The third gap of the optical superlattice −2.5 cos 2x − 1.5 cos 10x

An atom on the infinite line has H = −d²/dx² + V with V = −2.5 cos 2x − 1.5 cos 10x, of period π, in recoil units. Bound the gap between bands 3 and 4.

Bounds are rounded outwards (lower ones down, upper ones up). Percentages, and bounds on the gap for this V, come from the printed numbers.

V is even, so by Floquet theory gap n lies between the levels aₙ and bₙ that grow out of cos nx and sin nx. Here they are a₃ and b₃, of antiperiod π. Adding the amplitudes gives V ≥ v = −4.

a₃ is the second level among cos x, cos 3x, cos 5x, …, where
V cos x = −1.25 cos x − 1.25 cos 3x − 0.75 cos 9x − 0.75 cos 11x
V cos 3x = −1.25 cos x − 1.25 cos 5x − 0.75 cos 7x − 0.75 cos 13x
V cos 5x = −1.25 cos 3x − 0.75 cos 5x − 1.25 cos 7x − 0.75 cos 15x
V cos 7x = −0.75 cos 3x − 1.25 cos 5x − 1.25 cos 9x − 0.75 cos 17x
Twice the mean of f(H − E)g, for f and g up to cos 7x, is the matrix

  [−0.25 − E, −1.25, 0, 0]
  [−1.25, 9 − E, −1.25, −0.75]
  [0, −1.25, 24.25 − E, −1.25]
  [0, −0.75, −1.25, 49 − E]

At E = 9.0471 its pivots in Gaussian elimination (exact in sign) are −9.30, 0.121, 2.29 and −0.137. As two are negative, min–max gives a₃ < 9.0471. On the omitted waves H − E ≥ q² + v − E, where q ≥ 9 is the wave number. So the Schur complement is at least the matrix minus Σ uuᵀ/(q² + v − E), with u each wave's column of couplings. For the lower bound take E = 9.0433:

omitted | u | denominator
cos 9x | (−0.75, 0, 0, −1.25) | 81 − 4 − 9.0433 = 67.9567
cos 11x | (−0.75, 0, 0, 0) | 121 − 4 − 9.0433 = 107.9567
cos 13x | (0, −0.75, 0, 0) | 169 − 4 − 9.0433 = 155.9567
cos 15x | (0, 0, −0.75, 0) | 225 − 4 − 9.0433 = 211.9567
cos 17x | (0, 0, 0, −0.75) | 289 − 4 − 9.0433 = 275.9567

The entries that change are
(1, 1): −9.2933 − 0.5625/67.9567 − 0.5625/107.9567 ≈ −9.30678775
(1, 4): 0 − 0.9375/67.9567 ≈ −0.01379555
(2, 2): −0.0433 − 0.5625/155.9567 ≈ −0.04690677
(3, 3): 15.2067 − 0.5625/211.9567 ≈ 15.20404616
(4, 4): 39.9567 − 1.5625/67.9567 − 0.5625/275.9567 ≈ 39.93166905

The pivots become −9.31, 0.121, 2.29 and 0.0734. As only one is negative, a₃ ≥ 9.0433.

b₃ is the second level among sin x, sin 3x, sin 5x, …, where
V sin x = 1.25 sin x − 1.25 sin 3x + 0.75 sin 9x − 0.75 sin 11x
V sin 3x = −1.25 sin x − 1.25 sin 5x + 0.75 sin 7x − 0.75 sin 13x
V sin 5x = −1.25 sin 3x + 0.75 sin 5x − 1.25 sin 7x − 0.75 sin 15x
V sin 7x = 0.75 sin 3x − 1.25 sin 5x − 1.25 sin 9x − 0.75 sin 17x
Up to sin 7x the matrix is

  [2.25 − E, −1.25, 0, 0]
  [−1.25, 9 − E, −1.25, 0.75]
  [0, −1.25, 25.75 − E, −1.25]
  [0, 0.75, −1.25, 49 − E]

At E = 9.1226 its pivots are −6.87, 0.105, 1.71 and −0.137. As two are negative, b₃ < 9.1226. For the lower bound take E = 9.1187:

omitted | u | denominator
sin 9x | (0.75, 0, 0, −1.25) | 81 − 4 − 9.1187 = 67.8813
sin 11x | (−0.75, 0, 0, 0) | 121 − 4 − 9.1187 = 107.8813
sin 13x | (0, −0.75, 0, 0) | 169 − 4 − 9.1187 = 155.8813
sin 15x | (0, 0, −0.75, 0) | 225 − 4 − 9.1187 = 211.8813
sin 17x | (0, 0, 0, −0.75) | 289 − 4 − 9.1187 = 275.8813

The entries that change are
(1, 1): −6.8687 − 0.5625/67.8813 − 0.5625/107.8813 ≈ −6.88220059
(1, 4): 0 + 0.9375/67.8813 ≈ 0.01381087
(2, 2): −0.1187 − 0.5625/155.8813 ≈ −0.12230851
(3, 3): 16.6313 − 0.5625/211.8813 ≈ 16.62864521
(4, 4): 39.8813 − 1.5625/67.8813 − 0.5625/275.8813 ≈ 39.85624296

The pivots become −6.88, 0.105, 1.71 and 0.0768. As only one is negative, b₃ ≥ 9.1187.

So 0.0716 ≤ b₃ − a₃ ≤ 0.0793. With other numbers of waves in each sector:

waves | a₃ | b₃ | uncertainty/gap | time
2 | [9.01, 9.17] | [9.07, 9.23] | 424% | 4 ms
3 | [9.041, 9.065] | [9.117, 9.133] | 53% | 2 ms
4 | [9.0433, 9.0471] | [9.1187, 9.1226] | 10% | 2 ms
5 | [9.0433, 9.0470] | [9.1187, 9.1224] | 9.8% | 2 ms
6 | [9.0433, 9.0469] | [9.1187, 9.1223] | 9.5% | 2 ms
7 | [9.043432, 9.043456] | [9.118838, 9.118856] | 0.056% | 2 ms
8 | [9.04343291, 9.04343390] | [9.11883852, 9.11883906] | 0.0020% | 2 ms
9 | [9.04343293, 9.04343296] | [9.11883852, 9.11883856] | 9.3×10⁻⁵% | 2 ms

The gap therefore lies in [0.07540556, 0.07540563].

Perturbatively, a₃ − b₃ is about twice the amplitude for scattering from wave number −3 to 3. Keeping only forward steps:
−3 → −1 → 1 → 3: (−1.25)×(−1.25)×(−1.25)/(8×8) ≈ −0.0305
Twice that is about −0.0610, which is 0.809 times the true value.

Changing one amplitude:

amplitude of cos 10x | a₃ − b₃
1.5 | [−0.0431, −0.0430]
0 | [−0.0592, −0.0591]
−0.75 | [−0.0673, −0.0672]
−1.5 | [−0.0755, −0.0754]
−3 | [−0.0919, −0.0918]
−4.5 | [−0.109, −0.108]